Freezing one spin at a time: a lower bound for a 12-site piece of the triangular lattice in the Hubbard model

The sites, with one orbital each, lie on a triangular grid:

   1           2
 3   4   5   6   7
   8   9      10
    11  12

The 19 nearest-neighbour bonds are 3–4–5–6–7, 8–9, 11–12, 1–3, 1–4, 2–6, 2–7, 3–8, 4–8, 4–9, 5–9, 6–10, 7–10, 8–11, 9–11 and 9–12. The Hamiltonian is H = −t Σ hᵢⱼ + U Σ nᵢ↑nᵢ↓, where hᵢⱼ = Σσ (c†ᵢσ cⱼσ + h.c.) hops along a bond. Here t = −1 and U = 8, so energies are in units of |t|.

We bound E₀, the lowest energy of this finite lattice model with 10 electrons, from below using only 12×12 matrices.

Bounds are rounded outwards (lower ones down, upper ones up), unless marked “about”. Gaps and percentages come from the printed numbers.

The one-electron levels are −2.142, −1.740, −1.732, −1.380, −1, −0.792, 0 (twice), 0.763, 1.732, 2.656 and 3.635, so 10 free electrons close a shell below a gap of 0.208. Minimizing the one-body part and the interaction separately gives about −15.99. From above, the best determinant found, with Sᶻ = 2, gives −7.052 and a Lanczos vector of spin 0 over 627,264 determinants gives E₀ ≤ −8.254, a correlation energy of 1.202.

Every multiplet has a state with five electrons of each spin. Write H = H↑ + H↓, where H↑ has the up spins' one-body terms and half of the interaction. The down electrons don't move in H↑ (a Falicov–Kimball model), so its minimum is found by freezing them on five sites, raising those by 4, and filling the lowest five levels. H↓ has the same minimum. There are 792 patterns, in 322 symmetry classes, and all were bounded in interval arithmetic in 0.02 s. These are the lowest eight and the highest two. A bond is cut if just one of its ends holds a frozen electron.

frozen on | equivalent patterns | bonds cut | moving electrons there | energy ≥
{1, 2, 3, 5, 12} | 4 | 10 | 0.20 | −5.6150
{1, 2, 3, 11, 12} | 2 | 8 | 0.17 | −5.5398
{1, 2, 5, 7, 10} | 2 | 8 | 0.19 | −5.5244
{1, 2, 3, 10, 12} | 2 | 9 | 0.24 | −5.4178
{1, 2, 7, 10, 12} | 1 | 7 | 0.20 | −5.3650
{1, 2, 5, 6, 10} | 2 | 7 | 0.18 | −5.3562
{2, 5, 6, 7, 10} | 1 | 2 | 0.06 | −5.3507
{2, 5, 7, 8, 10} | 1 | 10 | 0.22 | −5.3486
{3, 4, 6, 7, 9} | 2 | 14 | not unique | −3.4072
{4, 5, 6, 8, 9} | 1 | 9 | 0.26 | −3.3821

With {1, 2, 3, 5, 12} frozen, the filled levels are −1.634, −1.363, −1.170, −1.062 and −0.386, and the next is 1.351. Before rounding, the filled levels add up to the table's first energy, so E₀ ≥ 2×(−5.6150) = −11.2300. That closes 62% of the distance from −15.99 to the upper bound and leaves 248% of the correlation energy.

Nothing yet makes the frozen and the moving electrons share one density, as the two spins do at Sᶻ = 0 in any multiplet. Adding Σ wᵢ(nᵢ↑ − nᵢ↓) to H↑ and subtracting it from H↓ leaves H unchanged, and keeps the halves mirror images. A moving electron now pays wᵢ and a frozen one −wᵢ. The table gives mean densities per spin and site for the pattern above, each rounded on its own, and tuned values of w, with w₁ = 0.

equivalent sites | frozen | moving | trial state | w
1, 12 | 1 | 0.03 | 0.46 | 0
2, 10 | 1/2 | 0.30 | 0.39 | −0.01
3, 11 | 1/2 | 0.39 | 0.44 | 0.14
4, 9 | 0 | 0.75 | 0.42 | 0.39
5 | 1 | 0.07 | 0.43 | −0.07
6 | 0 | 0.70 | 0.39 | 0.25
7 | 0 | 0.68 | 0.38 | 0.17
8 | 0 | 0.62 | 0.40 | 0.13

lowest patterns now | bonds cut | filled levels' sum ≥ | Σw over the pattern | energy ≥
{1, 2, 3, 4, 8} | 6 | −4.3754 | 0.65 | −5.0254
{1, 2, 3, 4, 5} | 7 | −4.5750 | 0.45 | −5.0250
{2, 4, 6, 7, 10} | 6 | −4.2300 | 0.79 | −5.0200
{1, 3, 4, 5, 8} | 5 | −4.4291 | 0.59 | −5.0191
{2, 4, 6, 7, 8} | 10 | −4.0872 | 0.93 | −5.0172
{1, 2, 3, 6, 7} | 6 | −4.4666 | 0.55 | −5.0166

So E₀ ≥ 2×(−5.0254) = −10.0508, and the gap shrinks by 40%, to 149% of the correlation energy. For other U and electron numbers N the same steps give:

U | N | a lowest pattern at w = 0 | bonds cut | E₀ ≥ | with tuned w | E₀ ≤ (determinant)
−4 | 10 | {3, 4, 6, 7, 9} | 14 | −29.570 | −28.652 | −27.087
0.5 | 10 | {2, 5, 6, 8, 10} | 9 | −15.165 | −15.005 | −14.914
2 | 10 | {1, 2, 3, 10, 12} | 9 | −13.626 | −12.886 | −11.743
4 | 10 | {1, 2, 3, 5, 12} | 10 | −12.443 | −11.306 | −8.804
16 | 10 | {2, 5, 6, 7, 10} | 2 | −10.451 | −9.478 | −6.367
8 | 4 | {3, 7} | 6 | −7.700 | −7.389 | −6.994
8 | 6 | {2, 7, 10} | 3 | −10.753 | −9.887 | −8.787
8 | 8 | {2, 6, 7, 10} | 1 | −12.161 | −11.107 | −8.786
8 | 12 | {1, 2, 5, 8, 10, 12} | 15 | −7.165 | −6.233 | −3.664
8 | 14 | {1, 4, 5, 6, 7, 8, 12} | 13 | 5.114 | 5.341 | 8.572
8 | 16 | {3, 4, 5, 6, 7, 8, 9, 11} | 8 | 18.090 | 19.276 | 22.500